Li₂⁵⁺ at a bond length of 1, lowest πg state: a moment bootstrap for the energy, and which identities to add

An electron moves around two fixed nuclei on the z axis: A, of charge 3, at z = −0.5, and B, of charge 3, at z = 0.5. Its distances are a from A and b from B. E is the lowest level with angular momentum 1 about the z axis that is odd in z. In atomic units, without the constant Coulomb energy between A and B,
  H = −∇²/2 + V, with V = −3/a − 3/b.
A large variational calculation gives E ≈ −2.06717 (computed), and the continuum for this symmetry starts at 0. The task is to prove a lower bound without a basis set.

Use the prolate spheroidal coordinates λ = a + b and μ = a − b, and let p = λ² − μ², so that λ ≥ 1, −1 ≤ μ ≤ 1 and V = −12λ/p. The lowest state is unique and has no nodes beyond those that its symmetry forces, so it is χ times a function of λ and μ that is even in μ, where χ = (x + iy)z. As ∇²χ = 0, ∇²(χf) = χΔf, where Δf = ∇²f + 2∇χ·∇f/χ. Then
  |∇λ|² = 4(λ² − 1)/p, |∇μ|² = 4(1 − μ²)/p, ∇λ·∇μ = 0, Δλ = 24λ/p − 8/(λp), Δμ = 8/(μp) − 24μ/p.

Let ψ be the lowest state, ⟨X⟩ the mean of X with weight |ψ|², and g = ∇ ln(ψ/χ). For any function f, ⟨f(H − E)⟩ = 0, which after integrating by parts reads
  ⟨f|g|²/2 + f(V − E) − Δf/4⟩ = 0.
For any vector field Y, integrating by parts gives
  ⟨Y·g + div Y/2⟩ = 0,
where div includes the weight |χ|², so that div(h∇v) = ∇h·∇v + hΔv. Here Y and ∇f must stay bounded near the charges, have no jumps, and grow at most like a power, so that no boundary term is left. The bootstrap keeps a few of these identities, forgets that they come from a wave function, and allows any probability distribution of the configuration and of g that satisfies them. The bound is the lowest energy of any allowed distribution. An identity that this distribution already satisfies can't improve it alone. One that it violates may not either, if other distributions tie with it. To prove a bound, add the identities with multipliers, so that f and Y become sums. Completing the square in g gives
  ⟨f(V − E) − Δf/4 + div Y/2 − |Y|²/(2f)⟩ ≤ 0, provided that f ≥ 0.
So if the function in these brackets is nowhere negative with E₀ in place of E, then (E − E₀)⟨f⟩ ≥ 0, and E ≥ E₀. “Proved” means that this was verified rigorously for all configurations by Bernstein subdivision. Proved bounds are rounded down, and the gaps and their percentages come from the bounds and E as printed. Limits are for ε → 0⁺, and a vanishing probability can still add to a mean that is large there. The distributions are rounded, so they meet even the kept identities only to within about 3% of their terms.

Each round scans a list of 20 simple identities for single additions, taking each f with its matching Y. It also looks for groups, by adding all the identities up to some degree and, if they gain, dropping the least useful in turn. It sets aside additions that gain too little, are numerically doubtful, or would bring more than 6 new identities or 17 in all. Of the rest it keeps the one with the largest estimate of ln(old gap/new gap)/(n + 1), even if another has a better bound. Here n is the number of identities added, and the gap is to the computed E. Any other additions shown are picked afterwards, and only if their bounds are worse and don't nearly tie. The tests on the distributions also come afterwards, and play no part in the choice.

Start with (1) and (2):
  (1) f = 1: ⟨|g|²⟩/2 − 12⟨λ/p⟩ − E = 0.
  (2) Y = ∇λ: ⟨∇λ·g⟩ + 12⟨λ/p⟩ − 4⟨1/(λp)⟩ = 0.
With f = 1 and Y = 1.5∇λ, E ≥ −4.5 is proved, which leaves a gap of 2.4 to the computed E.
The allowed distribution with the lowest energy is about this one (computed), which no wave function has:
  probability 1 at λ = 1/ε + 1, μ = 0 (far away, in the midplane), with g = −1.5∇λ
  probability 1.5ε at λ = 1 + ε, μ = 1 (at B), with g = −1.5∇λ

Round 1. Some of the candidate identities, tested on this distribution with E = −4.5:
  (3) f = λ: ⟨λ|g|²⟩/2 + 2⟨1/(λp)⟩ − 6⟨λ/p⟩ − 12⟨λ²/p⟩ − E⟨λ⟩ = 0.
    Here the left side tends to +∞.
  (4) Y = μ∇μ: ⟨μ∇μ·g⟩ + 6⟨1/p⟩ − 14⟨μ²/p⟩ = 0.
    Here the left side is 0 + 4.5 − 10.5 ≈ −6.0.
  (5) f = λ³: ⟨λ³|g|²⟩/2 + 12⟨λ/p⟩ − 24⟨λ³/p⟩ − 12⟨λ⁴/p⟩ − E⟨λ³⟩ = 0.
    Here the left side tends to +∞.
  (6) Y = λ³∇λ: ⟨λ³∇λ·g⟩ + 18⟨λ⁴/p⟩ − 10⟨λ²/p⟩ = 0.
    Here the left side tends to −∞.
Adding identities to those kept so far would give (computed):
  (3): E ≥ −2.43
  (4): E ≥ −3.24
  (5) and (6): E ≥ −2.55
Keep (3). With f = 1 + 0.15λ and Y = 1.8∇λ, E ≥ −2.43 is proved, which leaves a gap of 0.36.
The allowed distribution with the lowest energy is about this one (computed), which no wave function has:
  probability 1 at λ = 3.12, μ = 1 (on the axis, 1.1 from B), with g = −1.23∇λ
  probability 0.19ε at λ = 1 + ε, μ = 1 (at B), with g = −1.57∇λ

Round 2. Some of the candidate identities, tested on this distribution with E = −2.43:
  (7) Y = μ²∇λ: ⟨μ²∇λ·g⟩ + 12⟨λμ²/p⟩ − 4⟨μ²/(λp)⟩ = 0.
    Here the left side is −4.92 + 5.43 − 0.53 ≈ −0.02.
  (4) as above.
    Here the left side is 0 + 1.26 − 2.93 ≈ −1.67.
Adding identities to those kept so far would give (computed):
  (7): no gain (meaning under about 1% of what is left to gain)
  (4): E ≥ −2.22
Keep (4). With f = 1 + 0.12λ and Y = 1.6∇λ − 0.22μ∇μ, E ≥ −2.225 is proved, which leaves a gap of 0.16.
The allowed distribution with the lowest energy is left out, because once rounded it would make an addition that gains look useless.

Round 3. Some of the candidate identities:
  (8) f = λ²: ⟨λ²|g|²⟩/2 + 6⟨1/p⟩ − 14⟨λ²/p⟩ − 12⟨λ³/p⟩ − E⟨λ²⟩ = 0.
  (9) Y = λ∇λ: ⟨λ∇λ·g⟩ + 14⟨λ²/p⟩ − 6⟨1/p⟩ = 0.
Adding identities to those kept so far would give (computed):
  (5) and (8): E ≥ −2.103
  (9): E ≥ −2.207
  (7): E ≥ −2.206
Keep (5) and (8). Leaving one of them out would give, for example (computed):
  (8) alone: no gain
  (5) alone: no gain
With f = 1 + 0.888λ − 0.18λ² + 0.013λ³ and Y = 2.675∇λ − 0.35μ∇μ, E ≥ −2.104 is proved, which leaves a gap of 0.037.
The allowed distribution with the lowest energy is left out, because once rounded it would make an addition that gains look useless.

Round 4. Some of the candidate identities:
  (10) Y = λμ∇μ: ⟨λμ∇μ·g⟩ + 6⟨λ/p⟩ − 14⟨λμ²/p⟩ = 0.
  (11) Y = λμ²∇λ: ⟨λμ²∇λ·g⟩ + 14⟨λ²μ²/p⟩ − 6⟨μ²/p⟩ = 0.
  (12) Y = λ²∇λ: ⟨λ²∇λ·g⟩ + 16⟨λ³/p⟩ − 8⟨λ/p⟩ = 0.
  (13) f = μ²: ⟨μ²|g|²⟩/2 − 6⟨1/p⟩ + 14⟨μ²/p⟩ − 12⟨λμ²/p⟩ − E⟨μ²⟩ = 0.
Adding identities to those kept so far would give (computed):
  (10): E ≥ −2.098
  (11): E ≥ −2.102
  (12): E ≥ −2.102
  (9): E ≥ −2.103
  (7) and (13): E ≥ −2.101
Keep (10). With f = 1 + 0.702λ − 0.14λ² + 0.01λ³ and Y = 2.354∇λ + (−0.2μ − 0.04λμ)∇μ, E ≥ −2.099 is proved, which leaves a gap of 0.032.
One more round was tried, but did not end in a better proved bound.

With 7 identities, the gap is 1.3% of the first one, and 1.5% of the binding energy.